Exactly solvable pieces for the spin-1 Heisenberg model on the bilayer Union Jack lattice, J = (1, 3/4, 1, 2/3)

Spins 1 sit on the infinite bilayer Union Jack lattice. Its 2D cell has four sites (A1, A2, B1, B2), and A1(1,0) is A1 shifted by (1,0) cells. Each cell's 14 bonds form four symmetry classes:
class 1, J₁ = 1: A1–A1(1,0), A1–A1(0,1), A2–A2(1,0), A2–A2(0,1) (in a layer, making separate nets)
class 2, J₂ = 3/4: A1–B1, A1–B1(−1,0), A1–B1(0,−1), A1–B1(−1,−1), A2–B2, A2–B2(−1,0), A2–B2(0,−1), A2–B2(−1,−1) (in a layer, making separate nets)
class 3, J₃ = 1: A1–A2 (rungs, making dimers)
class 4, J₄ = 2/3: B1–B2 (rungs, making dimers)
H = Σ J Sᵢ·Sⱼ counts each bond once, with ħ = 1. Bound the ground-state energy per site, e.

Decimal bounds are rounded outwards (lower ones down, upper ones up). Gaps and percentages come from the printed numbers.

Let cₖ be the mean of ⟨S·S⟩ over class k. The classes have 1, 2, 1/4 and 1/4 bonds per site, so e = c₁ + (3/2)c₂ + (1/4)c₃ + (1/6)c₄. An operator inequality on a small piece, averaged over its symmetry copies, constrains c₁, c₂, c₃ and c₄ in any state. Minimizing e under such constraints gives a lower bound. A piece's sites are numbered as listed, and a sum of spins shares its letter with its quantum number.

Single bonds allow −2 ≤ c₁, c₂, c₃, c₄ ≤ 1, so e ≥ −35/6, with the optimum c = (−2, −2, −2, −2).

Stars.
(a) On the five-arm star {A1, A2, A1(1,0), A1(−1,0), A1(0,1), A1(0,−1)}, K = S₂+…+S₆ and T = S₁+K give S₁·K = (1/2)T(T+1) − (1/2)K(K+1) − 1, with minimum −6 at (K, T) = (5, 4) (next −5 at (4, 3), then −4 at (3, 2)). Its bonds 1–3, 1–4, 1–5, 1–6 (class 1) and 1–2 (class 3) give 4c₁ + c₃ ≥ −6, which the last optimum's −10 violates.
(b) The five-arm star {B1, A1, B2, A1(1,0), A1(0,1), A1(1,1)} has the levels of (a). Its bonds 1–2, 1–4, 1–5, 1–6 (class 2) and 1–3 (class 4) give 4c₂ + c₄ ≥ −6, which the last optimum's −10 violates.
(c) On the nine-arm star {A1, A2, B1, A1(1,0), A1(−1,0), A1(0,1), A1(0,−1), B1(−1,0), B1(0,−1), B1(−1,−1)}, K = S₂+…+S₁₀ and T = S₁+K give S₁·K = (1/2)T(T+1) − (1/2)K(K+1) − 1, with minimum −10 at (K, T) = (9, 8) (next −9 at (8, 7), then −8 at (7, 6)). Its bonds 1–4, 1–5, 1–6, 1–7 (class 1), 1–3, 1–8, 1–9, 1–10 (class 2) and 1–2 (class 3) give 4c₁ + 4c₂ + c₃ ≥ −10, which the last optimum's −18 violates.
By (a), (b) and (c), e = (1/24)(4c₁ + c₃) + (1/6)(4c₂ + c₄) + (5/24)(4c₁ + 4c₂ + c₃) ≥ −1/4 − 1 − 25/12 = −10/3, now at c = (−5/4, −1, −1, −2).

Simplices gain nothing, as c = (−1, −1, −2, −2) has the same energy and satisfies the earlier ones and the one inequality kept for these pieces: c₁ + 2c₂ ≥ −3, from equal weights on the triangle {A1, B1, A1(0,1)}.

Complete multipartite pieces gain nothing, as c = (−1, −1, −2, −2) still satisfies all 6 inequalities kept for these pieces, which aren't listed here.

Pieces with weighted inner bonds.
(d) On the 5-site piece {A1, A2, B1, A1(1,0), A1(0,1)}, K = S₄+S₅, L = S₃+K, M = S₂+L and T = S₁+M give 2S₁·M + S₃·K = T(T+1) − M(M+1) + (1/2)L(L+1) − (1/2)K(K+1) − 3, with minimum −9 at (K, L, M, T) = (2, 1, 2, 1) and (2, 2, 3, 2) (next −8 at (2, 3, 4, 3)). Its bonds 1–4, 1–5 (class 1), 1–3, 3–4, 3–5 (class 2) and 1–2 (class 3), counted with their weights, give 4c₁ + 4c₂ + 2c₃ ≥ −9, which the last optimum's −12 violates.
(e) On the 6-site piece {B1, B2, A1, A1(1,1), A1(1,0), A1(0,1)}, K = S₃+S₄, L = S₅+S₆, M = K+L, N = S₂+M and T = S₁+N give 2S₁·N + K·L = T(T+1) − N(N+1) + (1/2)M(M+1) − (1/2)L(L+1) − (1/2)K(K+1) − 2, with minimum −11 at (K, L, M, N, T) = (2, 2, 1, 2, 1) and (2, 2, 2, 3, 2) (next −10 at (2, 2, 0, 1, 0) and (2, 2, 3, 4, 3)). Its bonds 3–5, 3–6, 4–5, 4–6 (class 1), 1–3, 1–4, 1–5, 1–6 (class 2) and 1–2 (class 4), counted with their weights, give 4c₁ + 8c₂ + 2c₄ ≥ −11, which the last optimum's −16 violates.
(f) On the 6-site piece {B1, B2, A1, A1(1,1), A1(1,0), A1(0,1)}, K = S₃+S₄, L = S₅+S₆, M = K+L, N = S₂+M and T = S₁+N give 3S₁·N + K·L = (3/2)T(T+1) − (3/2)N(N+1) + (1/2)M(M+1) − (1/2)L(L+1) − (1/2)K(K+1) − 3, with minimum −15 at (K, L, M, N, T) = (2, 2, 2, 3, 2) and (2, 2, 3, 4, 3) (next −14 at (2, 2, 1, 2, 1) and (2, 2, 4, 5, 4)). Its bonds 3–5, 3–6, 4–5, 4–6 (class 1), 1–3, 1–4, 1–5, 1–6 (class 2) and 1–2 (class 4), counted with their weights, give 4c₁ + 12c₂ + 3c₄ ≥ −15, which the last optimum's −22 violates.
(g) On the four-triangle windmill {A1, B1, A1(1,0), A1(−1,0), B1(−1,−1), A1(0,1), B1(−1,0), A1(0,−1), B1(0,−1)}, K = S₂+S₃, L = S₄+S₅, M = S₆+S₇, N = S₈+S₉, P = K+L+M+N and T = S₁+P give 2S₁·P + S₈·S₉ + S₆·S₇ + S₄·S₅ + S₂·S₃ = T(T+1) − P(P+1) + (1/2)N(N+1) + (1/2)M(M+1) + (1/2)L(L+1) + (1/2)K(K+1) − 10, with minimum −14 at (K, L, M, N, P, T) = (1, 1, 1, 1, 4, 3), (1, 1, 1, 2, 5, 4), (1, 1, 2, 2, 6, 5), (1, 2, 2, 2, 7, 6) and (2, 2, 2, 2, 8, 7) (next −13), up to swapping like groups of sites. Its four class-1 and eight class-2 bonds, counted with their weights, give 8c₁ + 12c₂ ≥ −14, which the last optimum's −20 violates.
By (d), (e), (f) and (g), e = (1/8)(4c₁ + 4c₂ + 2c₃) + (1/24)(4c₁ + 8c₂ + 2c₄) + (1/36)(4c₁ + 12c₂ + 3c₄) + (1/36)(8c₁ + 12c₂) ≥ −9/8 − 11/24 − 5/12 − 7/18 = −43/18, now at c = (−3/4, −2/3, −5/3, −4/3).

Trial states give upper bounds.
Put A2 and B2 down and A1 and B1 up, reversing with each step along the first or second axis. Then 4 of 4, 4 of 8, 1 of 1 and 1 of 1 bonds are antiparallel, so c = (−1, 0, −1, −1) and e ≤ −17/12 < −1.4166.
On each antiparallel bond, with i up and j down, now apply exp(−2iθ SˣᵢSʸⱼ), and write s = sin θ, u = cos θ. These gates commute, and a partner of spin S shortens a site's mean spin by u^(2S). Summing 2S over a site's partners gives m = 14 (A1, A2) and 6 (B1, B2). With g = uᵐ⁻¹, a gated bond's ⟨S·S⟩ is multiplied by gᵢgⱼ + s(gᵢ + gⱼ), and any other's by u^(2S) for each partner that its ends don't share:
  c₁ = −u²⁶ − 2su¹³
  c₂ = (1/2)u¹² − (1/2)u¹⁸ − (1/2)su⁵ − (1/2)su¹³
  c₃ = −u²⁶ − 2su¹³
  c₄ = −u¹⁰ − 2su⁵
At s = 0.11, c ≈ (−1.0569, −0.0875, −1.0569, −1.1544) and e ≤ −1.6447.

Each row keeps the pieces above it, except in the last column. Gaps run from the exact fractions above to the −1.6447 of the gated state, relative to its magnitude.
pieces added | inequalities kept for these pieces (the strongest for each left side) | e ≥ | gap | e ≥ from these and single bonds
single bonds | 8 | −5.8334 | 255% | −5.8334
stars | 23 | −3.3334 | 103% | −3.3334
simplices | 1 | −3.3334 | 103% | −3.5834
complete multipartite pieces | 6 | −3.3334 | 103% | −4.1459
pieces with weighted inner bonds | 71 | −2.3889 | 45% | −2.3889
The last column also rests on:
  2c₂ + c₃ + c₄ ≥ −6, from equal weights on the square {A1, B2, A2, B1} (opposite corners first)
  4c₂ ≥ −6, from equal weights on the square {A1, A1(1,0), B1, B1(0,−1)} (opposite corners first)
  2c₁ + 2c₃ ≥ −6, from equal weights on the square {A1, A2(1,0), A2, A1(1,0)} (opposite corners first)
  4c₁ + 2c₂ ≥ −8, from equal weights on the complete bipartite graph of 2 + 3 sites {A1, A1(1,1), B1, A1(1,0), A1(0,1)}
  for simplices, e = (1/4)c₁ + (1/4)c₃ + (1/6)c₄ + (3/4)(c₁ + 2c₂) ≥ −1/2 − 1/2 − 1/3 − 9/4 = −43/12
  for complete multipartite pieces, e = (1/6)(2c₂ + c₃ + c₄) + (17/96)(4c₂) + (1/24)(2c₁ + 2c₃) + (11/48)(4c₁ + 2c₂) ≥ −1 − 17/16 − 1/4 − 11/6 = −199/48
Of the inequalities kept in all rows together, 89 aren't printed above, as no bound in the table needs them.

So −2.3889 ≤ e ≤ −1.6447. The gated state leaves slack 2.3086 in (d), 3.7636 in (e), 6.2592 in (f) and 4.4948 in (g). Multiplied by 1/8, 1/24, 1/36 and 1/36, that is 39%, 21%, 23% and 17% of the gap of 0.7442. With e ≤ −1.6447, single bonds and the lettered inequalities force c₁ ≥ −1.750; −1.750 ≤ c₂ ≤ 0.126.

Varying J₂ alone also uses:
  4c₂ + c₃ ≥ −6, from equal weights on the five-arm star {A1, A2, B1, B1(−1,0), B1(0,−1), B1(−1,−1)}
  2c₁ + 8c₂ ≥ −8, from weights 2 (1–2, 1–3, 1–4, 1–5) and 1 (2–3, 4–5) on the bow tie {B1, A1, A1(0,1), A1(1,0), A1(1,1)}
  2c₁ + 6c₂ + 2c₃ ≥ −9, from weights 2 (1–2, 1–3, 1–4, 1–5) and 1 (3–4, 3–5) on the 5-site piece {A1, A2, A1(1,0), B1, B1(0,−1)}
  6c₁ + 5c₂ + 3c₃ ≥ −13, from weights 3 (1–2, 1–3, 1–4, 1–5) and 1 (3–4, 3–5) on the 5-site piece {A1, A2, B1, A1(1,0), A1(0,1)}
  4c₁ + 12c₂ ≥ −12, from weights 3 (1–2, 1–3, 1–4, 1–5) and 1 (2–4, 2–5, 3–4, 3–5) on the square pyramid {B1, A1, A1(1,1), A1(1,0), A1(0,1)}
  2c₁ + 8c₂ + 2c₄ ≥ −10, from weights 2 (1–2, 1–3, 1–4, 1–5, 1–6) and 1 (3–4, 5–6) on the 6-site piece {B1, B2, A1, A1(0,1), A1(1,0), A1(1,1)}
The bound is then a broken line:
J₂ | optimal c | e ≥
0 to 17/36 | (−75/68, −11/34, −27/17, −2) | −11/6 − (11/17)J₂
17/36 to 2/3 | (−65/56, −11/28, −19/14, −45/28) | −99/56 − (11/14)J₂
2/3 to 17/24 | (−1, −1/2, −3/2, −3/2) | −13/8 − J₂
17/24 to 19/24 | (−3/4, −2/3, −5/3, −4/3) | −25/18 − (4/3)J₂
19/24 to 53/48 | (−7/10, −7/10, −17/10, −19/15) | −481/360 − (7/5)J₂
53/48 to 3/2 | (−1/2, −5/6, −3/2, −1) | −25/24 − (5/3)J₂
3/2 to 15/8 | (0, −1, −3/2, −1) | −13/24 − 2J₂
15/8 to 2 | (2/5, −11/10, −8/5, −1) | −1/6 − (11/5)J₂